Casimir bounds for a Heisenberg magnet on an infinite decorated chain of three sites per cell

Site i has spin sᵢ and spin vector Sᵢ (ħ = 1). H is the sum of h over all shifts of the site numbers by multiples of 3. Enclose the ground-state energy per cell, e₀, for
  (a) h = S₁·S₂ + S₁·S₅ + 2S₂·S₃ + S₂·S₆ + S₃·S₅, with all spins 1
  (b) h = 3S₁·S₂ + 3S₁·S₅ + 2S₂·S₃ + 3S₂·S₆ + 3S₃·S₅, with spin 5/2 on site 1; 1/2 on sites 2 and 3
  (c) h = 4S₁·S₂ + 5S₁·S₅ + 4S₂·S₃ + 5S₂·S₆ + 2S₃·S₅, with all spins 1/2

Bounds are rounded outwards (lower ones down, upper ones up). Percentages come from the rounded numbers as printed.

(a) Giving each term its own lowest eigenvalue, e₀ ≥ −12. Larger blocks can do better, and the addition of angular momenta solves some of them. Translates of a term count as the same term.

If the spins of two groups of sites add up to p ≥ q, the scalar product of their spin vectors is at least −q(p + 1). Allowing stars (a site with some of its neighbours), write h as the sum of the left sides in
  S₂·S₃ ≥ −1·2 = −2
  S₅·(S₁ + S₃ + S₄ + S₆ + S₉) ≥ −1·6 = −6
The shared terms add up: 1 + 1 = 2 for S₂·S₃. So e₀ ≥ −8. Allowing bipartite blocks (two groups with every bond between them) gains nothing.

For an upper bound, take the state, repeated every six sites, with
  S₁ + S₄ + S₆ + S₉ (spin 4) and S₅ + S₈ (spin 2) coupled to spin 2 up, with scalar product −10 and ⟨S₁ᶻ⟩ = ⟨S₄ᶻ⟩ = ⟨S₆ᶻ⟩ = ⟨S₉ᶻ⟩ = 5/6, ⟨S₅ᶻ⟩ = ⟨S₈ᶻ⟩ = −2/3
In a group of sites at its largest spin p, Sᵢ acts as sᵢ/p times the group's spin, and an inner bond gives sᵢsⱼ. The moments follow from a rule: if spins p and q are coupled to total spin S with Sᶻ = S, the first has the mean z component [S(S+1) + p(p+1) − q(q+1)]/(2S + 2). A bond between separate factors of the state gives ⟨Sᵢᶻ⟩⟨Sⱼᶻ⟩. Two cells give e₀ ≤ [(5/6)·(−2/3) − 5/4 + 2·(−5/4) + (−2/3)·(5/6) + (5/6)·(−2/3) − 5/4 − 5/4 + 2·(−5/4) − 5/4 − 5/4]/2 = −155/24 ≤ −6.4583.

Hence −8 ≤ e₀ ≤ −6.4583, a gap of 24% of the trial energy's depth below the spectrum's mean (at 0). A ring of 9 sites gives −7.242 (uncertified).

(b) Term by term, e₀ ≥ −33/2.

Allowing stars, write h as the sum of the left sides in
  S₅·(S₁ + S₃ + S₄ + S₉) ≥ −(1/2)·7 = −7/2
  2S₅·(S₁ + S₃ + S₄ + S₆ + S₉) ≥ −2·(1/2)·(15/2) = −15/2
Here 1 + 2 = 3 for S₁·S₅, S₃·S₅, S₁·S₂, S₂·S₆. So e₀ ≥ −11. Allowing bipartite blocks gains nothing.

For an upper bound, take the state, repeated every six sites, with
  S₁ + S₃ + S₄ (spin 11/2) and S₅ coupled to spin 5 up, with scalar product −13/4 and ⟨S₁ᶻ⟩ = ⟨S₄ᶻ⟩ = 325/132, ⟨S₃ᶻ⟩ = 65/132, ⟨S₅ᶻ⟩ = −5/12
  S₂ᶻ = −1/2, S₆ᶻ = 1/2
Two cells give e₀ ≤ [3·(325/132)·(−1/2) + 3·(−65/44) + 2·(−1/2)·(65/132) + 3·(−1/2)·(1/2) + 3·(−13/44) + 3·(−65/44) + 3·(325/132)·(−1/2) + 2·(−5/12)·(1/2) + 3·(−5/12)·(65/132) + 3·(1/2)·(−1/2)]/2 ≤ −10.0804.

Hence −11 ≤ e₀ ≤ −10.0804, a gap of 9.1% of the trial energy's depth below the spectrum's mean (at 0). A ring of 9 sites gives −10.931.

(c) Term by term, e₀ ≥ −15.

Allowing stars, write h as the sum of the left sides in
  S₅·(S₁ + S₉) ≥ −(1/2)·2 = −1
  2S₅·(S₁ + S₄ + S₆ + S₉) ≥ −2·(1/2)·3 = −3
  2S₅·(S₁ + S₃ + S₄ + S₆ + S₉) ≥ −2·(1/2)·(7/2) = −7/2
Here 1 + 2 + 2 = 5 for S₁·S₅, S₂·S₆; 2 + 2 = 4 for S₁·S₂, S₂·S₃. So e₀ ≥ −15/2 = −7.5. Allowing bipartite blocks gains nothing.

For an upper bound, take the state, repeated every six sites, with
  S₄ + S₇ + S₉ + S₁₂ (spin 2) and S₈ + S₁₁ (spin 1) coupled to spin 1 up, with scalar product −3 and ⟨S₄ᶻ⟩ = ⟨S₇ᶻ⟩ = ⟨S₉ᶻ⟩ = ⟨S₁₂ᶻ⟩ = 3/8, ⟨S₈ᶻ⟩ = ⟨S₁₁ᶻ⟩ = −1/4
Two cells give e₀ ≤ [4·(−3/8) + 5·(−3/8) + 4·(−3/8) + 5·(−3/8) + 2·(−3/8) + 4·(3/8)·(−1/4) + 5·(−3/8) + 4·(−3/8) + 5·(−1/4)·(3/8) + 2·(3/8)·(−1/4)]/2 = −381/64 ≤ −5.9531.

Hence −7.5 ≤ e₀ ≤ −5.9531, a gap of 26% of the trial energy's depth below the spectrum's mean (at 0). A ring of 12 sites gives −6.987.